The magnetization curve of the spin-(1, ½) XXZ chain with single-ion anisotropy

Each cell n ∈ ℤ has spins aₙ and bₙ of lengths 1 and ½ (ħ = 1), and

H = H₀ − h Sᶻ_total, with H₀ = Σₙ [aˣₙbˣₙ + aʸₙbʸₙ + bˣₙaˣₙ₊₁ + bʸₙaʸₙ₊₁ − 0.5 (aᶻₙbᶻₙ + bᶻₙaᶻₙ₊₁) + 2 (aᶻₙ)²].

Bound M, the ground state's Sᶻ per cell, for h ≥ 0.

Bounds on energies, M and h are rounded outwards (lower ones down, upper ones up). Widths come from the printed bounds.

Let e(h) be the ground-state energy per cell. At h = 1.6, the translates of

K = aˣ₁bˣ₁ + aʸ₁bʸ₁ + bˣ₁aˣ₂ + bʸ₁aʸ₂ − 0.5 aᶻ₁bᶻ₁ − 0.5 bᶻ₁aᶻ₂ + (aᶻ₁)² + (aᶻ₂)² − 0.8 aᶻ₁ − 0.8 aᶻ₂ − 1.6 bᶻ₁

add up to H. The lowest sectors of K begin at −0.072 for total Sᶻ = −½ (5 states), −1.23803 for ½ (5), −1.195 for 3/2 (3) and −0.9 for 5/2 (1). The lowest is a root of 100λ³ − 165λ² − 196λ + 200. So e(1.6) ≥ −1.239.

Below, L ≤ e comes in the same way from clusters of up to seven spins, with the best added operator that cancels between translates. These are separate certificates, which are not printed, and L(1.6) = −1.2033 improves on the bound from K. A matrix-product state with ⟨H₀⟩ ≤ ε and magnetization m (both rounded safely) gives e ≤ U = ε − hm, rounded up. Reversing all spins shows that M ≥ 0 for h > 0. A ground state at h is a trial state at h′, so (h′ − h)M ≤ U(h) − L(h′), and the best h′ on each side gives the last column. A cluster certificate proves M = 1.5 for h > 2.138.

h | ε | m | U | L | proved M
0 | −0.5319 | 0 | −0.5319 | −0.549 | within ±0.16
0.2 | −0.5143 | 0.1741 | −0.5491 | −0.563 | 0.0005 to 0.31
0.4 | −0.4462 | 0.3945 | −0.604 | −0.6099 | 0.20 to 0.50
0.6 | −0.4016 | 0.5 | −0.7016 | −0.7035 | 0.458 to 0.502
0.8 | −0.4016 | 0.5 | −0.8016 | −0.8033 | 0.490 to 0.503
1 | −0.4016 | 0.5 | −0.9016 | −0.9033 | 0.4952 to 0.5029
1.2 | −0.4016 | 0.5 | −1.0016 | −1.0033 | 0.4968 to 0.5043
1.4 | −0.4016 | 0.5 | −1.1016 | −1.1033 | 0.497 to 0.509
1.6 | −0.4016 | 0.5 | −1.2016 | −1.2033 | 0.49 to 0.73
1.8 | 0.1715 | 0.8385 | −1.3378 | −1.3457 | 0.67 to 1.01
2 | 0.7127 | 1.1229 | −1.5331 | −1.5388 | 0.93 to 1.34
2.2 | 1.5 | 1.5 | −1.8 | −1.8 | 1.5

The trial energy −0.4016 − 0.5h exceeds L(0.6) by at most 0.0019 and L(1.6) by at most 0.0017, so 0.5 − 0.0019/(h − 0.6) ≤ M ≤ 0.5 + 0.0017/(1.6 − h) in between. For 0.85 ≤ h ≤ 1.35, this keeps M within 0.492 to 0.507, where 1/2 is 1/3 of saturation. The trial state at h = 0.6 has, averaged over n, ⟨aᶻₙ⟩ = 0.131, ⟨bᶻₙ⟩ = 0.369, ⟨aˣₙbˣₙ + aʸₙbʸₙ⟩ = −0.340, ⟨bˣₙaˣₙ₊₁ + bʸₙaʸₙ₊₁⟩ = −0.340, ⟨aᶻₙbᶻₙ⟩ = −0.003, ⟨bᶻₙaᶻₙ₊₁⟩ = −0.003 and ⟨(aᶻₙ)²⟩ = 0.138.

At h = 1.2, the rows 0.6 and 1.6 give (−0.7035 + 1.0016)/0.6 ≤ M ≤ (−1.0016 + 1.2033)/0.4. That interval depends on the cluster (a run of sites in the order a₁, b₁, a₂, …) as follows.

best of up to three clusters of each length, by the sum of both L | L(0.6) | L(1.6) | M(1.2) | width, as a part of saturation | time
a₁b₁a₂ | −0.831 | −1.239 | 0.28 to 0.60 | 21% | 0.07 s
a₁…b₂ | −0.732 | −1.232 | 0.44 to 0.58 | 9.3% | 0.1 s
a₁…a₃ | −0.716 | −1.2098 | 0.476 to 0.521 | 3.0% | 0.2 s
a₁…b₃ | −0.7079 | −1.2079 | 0.489 to 0.516 | 1.8% | 0.3 s
first table (up to 7 spins) | −0.7035 | −1.2033 | 0.4968 to 0.5043 | 0.50% | 3 s

The rounded table can't prove an exactly flat plateau, but it limits how wide one can be. A state of magnetization M has ⟨H₀⟩ ≥ L + hM for every row of the first table. To be a ground state it must lie at or below every trial energy, which is possible only between the fields listed here for chosen values of M.

M | ⟨H₀⟩ ≥ | lowest h | highest h
0 | −0.549 | 0 | (−0.5143 + 0.549)/0.1741 ≤ 0.20
1/2 | −0.4033 | (−0.4033 + 0.4462)/(0.5 − 0.3945) ≥ 0.40 | (0.1715 + 0.4033)/(0.8385 − 0.5) ≤ 1.70
1 | 0.4612 | (0.4612 − 0.1715)/(1 − 0.8385) ≥ 1.79 | (0.7127 − 0.4612)/(1.1229 − 1) ≤ 2.05